A particle on a graph of six sites and ten bonds with two leads

A particle hops with amplitude −1 along the bonds 1–2, 1–3, 1–4, 2–4, 2–5, 2–6, 3–4, 3–5, 3–6, 4–6, and along semi-infinite chains: one at site 2 and one at site 6. The graph's sites have energies ε, and the chains' sites 0. Is the bottom of the spectrum, E₀, a bound state below the band edge −2?
  (a) ε = (0, 0, 0, 0, −1, 0)
  (b) ε = (1, 1, 0, 0, 1, 0)
  (c) ε = (3, 1, 1, 1, 0, 1)
  (d) ε = (0, 0, 0, 0, 1, 0)

Bounds are rounded outwards (lower ones down, upper ones up). Percentages come from the rounded numbers as printed.

(a) No hopping is positive, so for any positive ψ, H minus the ratios Hψ/ψ is a sum of squares. The least ratio is therefore a lower bound, even if ψ is not normalizable. Let ψ change by a factor x with each step out along a chain, where the ratio is then −x − 1/x. With x = 3/10 and ψ = (12, 15, 14, 15, 11, 13), Hψ on the graph is
  −15 − 14 − 15 = −44, −12 − 15 − 11 − 13 − 9/2 = −111/2, −12 − 15 − 11 − 13 = −51, −12 − 15 − 14 − 13 = −54, −11 − 15 − 14 = −40, −15 − 14 − 15 − 39/10 = −479/10
The least ratio is −37/10 there and −109/30 outside, so E₀ ≥ −37/10 = −3.7.

For an upper bound, take x = 1/3 and ψ = (6, 8, 7, 8, 6, 7). A chain at site i has the amplitudes ψᵢx, ψᵢx², …, which add ψᵢ²x²/(1 − x²) to the squared norm and −2ψᵢ²x/(1 − x²) to the energy. Over the chains Σψᵢ² = 113, so ⟨H⟩ = [−2(48 + 42 + 48 + 64 + 48 + 56 + 56 + 42 + 49 + 56) − 36 − 113·(3/4)]/[298 + 113·(1/8)] = −9110/2497 ≤ −3.6483. As that is below −2, the particle binds.

Hence −3.7 ≤ E₀ ≤ −3.6483, a gap of 3.1% of the trial state's binding energy (3.6483 − 2 = 1.6483). Numerically (uncertified) E₀ ≈ −3.6543, so the lower bound has 88% of the slack.

(b) With x = 3/8 and ψ = (19, 23, 28, 30, 12, 28), Hψ is
  19 − 23 − 28 − 30 = −62, 23 − 19 − 30 − 12 − 28 − 69/8 = −597/8, −19 − 30 − 12 − 28 = −89, −19 − 23 − 28 − 28 = −98, 12 − 23 − 28 = −39, −23 − 28 − 30 − 21/2 = −183/2
The least ratio is −183/56 there and −73/24 outside, so E₀ ≥ −183/56 ≥ −3.2679.

For an upper bound, take x = 1/3 and ψ = (5, 6, 7, 8, 3, 7). Over the chains Σψᵢ² = 85, so ⟨H⟩ = [−2(30 + 35 + 40 + 48 + 18 + 42 + 56 + 21 + 49 + 56) + 25 + 36 + 9 − 85·(3/4)]/[232 + 85·(1/8)] = −2090/647 ≤ −3.2302. As that is below −2, the particle binds.

Hence −3.2679 ≤ E₀ ≤ −3.2302, a gap of 3.1% of the trial state's binding energy (3.2302 − 2 = 1.2302). Numerically E₀ ≈ −3.2324, so the lower bound has 94% of the slack.

(c) With x = 1/2 and ψ = (12, 24, 21, 22, 18, 22), Hψ is
  36 − 24 − 21 − 22 = −31, 24 − 12 − 22 − 18 − 22 − 12 = −62, 21 − 12 − 22 − 18 − 22 = −53, 22 − 12 − 24 − 21 − 22 = −57, −24 − 21 = −45, 22 − 24 − 21 − 22 − 11 = −56
The least ratio is −57/22 there and −5/2 outside, so E₀ ≥ −57/22 ≥ −2.5910.

For an upper bound, take x = 1/2 and ψ = (4, 8, 7, 7, 6, 7). Over the chains Σψᵢ² = 113, so ⟨H⟩ = [−2(32 + 28 + 28 + 56 + 48 + 56 + 49 + 42 + 49 + 49) + 48 + 64 + 49 + 49 + 49 − 113·(4/3)]/[263 + 113·(1/3)] = −2297/902 ≤ −2.5465. As that is below −2, the particle binds.

Hence −2.5910 ≤ E₀ ≤ −2.5465, a gap of 8.1% of the trial state's binding energy (2.5465 − 2 = 0.5465). Numerically E₀ ≈ −2.5492, so the lower bound has 94% of the slack.

(d) With x = 1/3 and ψ = (22, 26, 24, 27, 11, 24), Hψ is
  −26 − 24 − 27 = −77, −22 − 27 − 11 − 24 − 26/3 = −278/3, −22 − 27 − 11 − 24 = −84, −22 − 26 − 24 − 24 = −96, 11 − 26 − 24 = −39, −26 − 24 − 27 − 8 = −85
The least ratio is −139/39 there and −10/3 outside, so E₀ ≥ −139/39 ≥ −3.5642.

For an upper bound, take x = 1/3 and ψ = (7, 9, 8, 9, 4, 8). Over the chains Σψᵢ² = 145, so ⟨H⟩ = [−2(63 + 56 + 63 + 81 + 36 + 72 + 72 + 32 + 64 + 72) + 16 − 145·(3/4)]/[355 + 145·(1/8)] = −3506/995 ≤ −3.5236. As that is below −2, the particle binds.

Hence −3.5642 ≤ E₀ ≤ −3.5236, a gap of 2.7% of the trial state's binding energy (3.5236 − 2 = 1.5236). Numerically E₀ ≈ −3.5271, so the lower bound has 91% of the slack.